Rotating before bounding: seven Pauli strings on four qubits

Each site has a spin ½ with Pauli matrices X, Y, Z, and a string is a product of these. Enclose the lowest eigenvalue E₀ of
  (a) H = −2Z₁Z₂ + Y₃Z₄ − X₃Y₄ − X₁Z₂X₄ + 2Z₂X₃Z₄ + 2Z₂Y₃Z₄ + Z₂Z₃Y₄
  (b) H = Z₁Z₂ − 2Y₃Z₄ + 3X₃Y₄ + 2X₁Z₂X₄ − 3Z₂X₃Z₄ − 2Z₂Y₃Z₄ + Z₂Z₃Y₄

Bounds, including intermediate ones, are rounded outwards (lower ones down, upper ones up). Percentages come from the rounded numbers as printed.

(a) A sum Σ aP of mutually anticommuting strings squares to Σ a², so it is at least −√(Σ a²). Splitting the terms into such groups,
  −X₁Z₂X₄ + 2Z₂X₃Z₄ + 2Z₂Y₃Z₄ ≥ −√(1 + 4 + 4) = −3
  −X₃Y₄ + Z₂Z₃Y₄ ≥ −√(1 + 1) = −√2
  −2Z₁Z₂ + Y₃Z₄ ≥ −3 (term by term)
and E₀ ≥ −6 − √2 ≥ −7.4143.

A unitary U = exp(iθG/2) keeps the spectrum but changes this bound, so G and θ can be chosen to improve it. A string P that anticommutes with G becomes U†PU = cP + i·sPG, where c = cos θ and s = sin θ. G = Z₂Z₃ with c = 0.96, s = −0.28 sends
  Y₃Z₄ → 0.96Y₃Z₄ + 0.28Z₂X₃Z₄, −X₃Y₄ → −0.96X₃Y₄ + 0.28Z₂Y₃Y₄, 2Z₂X₃Z₄ → 1.92Z₂X₃Z₄ − 0.56Y₃Z₄, 2Z₂Y₃Z₄ → 1.92Z₂Y₃Z₄ + 0.56X₃Z₄
and gives H′ = −2Z₁Z₂ + 0.4Y₃Z₄ + 2.2Z₂X₃Z₄ − 0.96X₃Y₄ + 0.28Z₂Y₃Y₄ − X₁Z₂X₄ + 1.92Z₂Y₃Z₄ + 0.56X₃Z₄ + Z₂Z₃Y₄.

Grouping again,
  −2Z₁Z₂ ≥ −2
  −X₁Z₂X₄ + 2.2Z₂X₃Z₄ + 1.92Z₂Y₃Z₄ ≥ −3.087
  0.56X₃Z₄ + 0.4Y₃Z₄ ≥ −0.689
  −0.96X₃Y₄ + Z₂Z₃Y₄ + 0.28Z₂Y₃Y₄ ≥ −1.415
so E₀ ≥ −7.191.

For an upper bound, use the original H and take these blocks side by side (unnormalized, with Z = 1 on ↑):
  |↑↑⟩ on sites 1 and 2, with ⟨Z₂⟩ = ⟨Z₁Z₂⟩ = 1, ⟨X₁Z₂⟩ = 0
  (2 − 4i)|↑↑⟩ + (−2 − 5i)|↑↓⟩ − 5|↓↑⟩ + (3 − 4i)|↓↓⟩ on sites 3 and 4, with ⟨X₄⟩ = 2/99, ⟨X₃Y₄⟩ = 58/99, ⟨X₃Z₄⟩ = −16/33, ⟨Y₃Z₄⟩ = −86/99, ⟨Z₃Y₄⟩ = −76/99
A term's mean is the product of its parts' means in the blocks. This gives ⟨H⟩ = −2 − 86/99 − 58/99 + 2·(−16/33) + 2·(−86/99) − 76/99 = −686/99 ≤ −6.9292.

Hence −7.191 ≤ E₀ ≤ −6.9292, a gap of 3.8% of the trial energy's depth below the spectrum's mean (at 0). Numerically (uncertified) E₀ ≈ −7.0094, so the lower bound has 69% of the slack.

(b) Grouping the terms,
  2X₁Z₂X₄ − 3Z₂X₃Z₄ − 2Z₂Y₃Z₄ ≥ −√(4 + 9 + 4) = −√17
  3X₃Y₄ + Z₂Z₃Y₄ ≥ −√(9 + 1) = −√10
  Z₁Z₂ − 2Y₃Z₄ ≥ −3 (term by term)
and E₀ ≥ −3 − √10 − √17 ≥ −10.2854.

G = Z₂X₄ with c = 0.6, s = 0.8 sends
  −2Y₃Z₄ → −1.2Y₃Z₄ + 1.6Z₂Y₃Y₄, 3X₃Y₄ → 1.8X₃Y₄ + 2.4Z₂X₃Z₄, −3Z₂X₃Z₄ → −1.8Z₂X₃Z₄ + 2.4X₃Y₄, −2Z₂Y₃Z₄ → −1.2Z₂Y₃Z₄ + 1.6Y₃Y₄, Z₂Z₃Y₄ → 0.6Z₂Z₃Y₄ + 0.8Z₃Z₄
and gives H′ = Z₁Z₂ − 1.2Y₃Z₄ + 1.6Z₂Y₃Y₄ + 4.2X₃Y₄ + 0.6Z₂X₃Z₄ + 2X₁Z₂X₄ − 1.2Z₂Y₃Z₄ + 1.6Y₃Y₄ + 0.6Z₂Z₃Y₄ + 0.8Z₃Z₄.
G = X₁Y₃Z₄ with c = 0.6, s = 0.8 sends
  Z₁Z₂ → 0.6Z₁Z₂ − 0.8Y₁Z₂Y₃Z₄, 1.6Z₂Y₃Y₄ → 0.96Z₂Y₃Y₄ − 1.28X₁Z₂X₄, 0.6Z₂X₃Z₄ → 0.36Z₂X₃Z₄ − 0.48X₁Z₂Z₃, 2X₁Z₂X₄ → 1.2X₁Z₂X₄ + 1.6Z₂Y₃Y₄, 1.6Y₃Y₄ → 0.96Y₃Y₄ − 1.28X₁X₄, 0.8Z₃Z₄ → 0.48Z₃Z₄ + 0.64X₁X₃
and gives H″ = 0.6Z₁Z₂ − 0.8Y₁Z₂Y₃Z₄ − 1.2Y₃Z₄ + 2.56Z₂Y₃Y₄ − 0.08X₁Z₂X₄ + 4.2X₃Y₄ + 0.36Z₂X₃Z₄ − 0.48X₁Z₂Z₃ − 1.2Z₂Y₃Z₄ + 0.96Y₃Y₄ − 1.28X₁X₄ + 0.6Z₂Z₃Y₄ + 0.48Z₃Z₄ + 0.64X₁X₃.

Grouping again,
  0.6Z₁Z₂ − 0.8Y₁Z₂Y₃Z₄ ≥ −1
  0.64X₁X₃ − 0.48X₁Z₂Z₃ − 1.2Y₃Z₄ + 0.96Y₃Y₄ ≥ −1.733
  −1.28X₁X₄ + 4.2X₃Y₄ + 0.6Z₂Z₃Y₄ + 2.56Z₂Y₃Y₄ ≥ −5.118
  −0.08X₁Z₂X₄ + 0.36Z₂X₃Z₄ + 0.48Z₃Z₄ − 1.2Z₂Y₃Z₄ ≥ −1.345
so E₀ ≥ −9.196.

For an upper bound, use the original H and start from the state with Z₁Z₂ = X₃Y₄ = −1, Y₃Z₄ = Z₂Y₃Z₄ = 1. Apply U in turn for
  G = Z₃, c₁ = 12/13, s₁ = 5/13
  G = Y₁X₄, c₂ = 40/41, s₂ = −9/41
  G = Z₂Y₃, c₃ = 40/41, s₃ = 9/41
Only products of the fixed strings have nonzero means in the starting state, so ⟨Z₁Z₂⟩ = −c₂ = −40/41, ⟨Y₃Z₄⟩ = ⟨Z₂Y₃Z₄⟩ = c₁c₂ = 480/533, ⟨X₃Y₄⟩ = −c₁c₂c₃ = −19200/21853, ⟨X₁Z₂X₄⟩ = s₂ = −9/41, ⟨Z₂X₃Z₄⟩ = s₁c₂c₃ = 8000/21853, ⟨Z₂Z₃Y₄⟩ = −c₁c₂s₃ = −4320/21853. This gives ⟨H⟩ = −40/41 − 2·(480/533) + 3·(−19200/21853) + 2·(−9/41) − 3·(8000/21853) − 2·(480/533) − 4320/21853 ≤ −8.9486.

Hence −9.196 ≤ E₀ ≤ −8.9486, a gap of 2.8% of the trial energy's depth below the spectrum's mean (at 0). Numerically E₀ ≈ −9.0344, so the lower bound has 65% of the slack.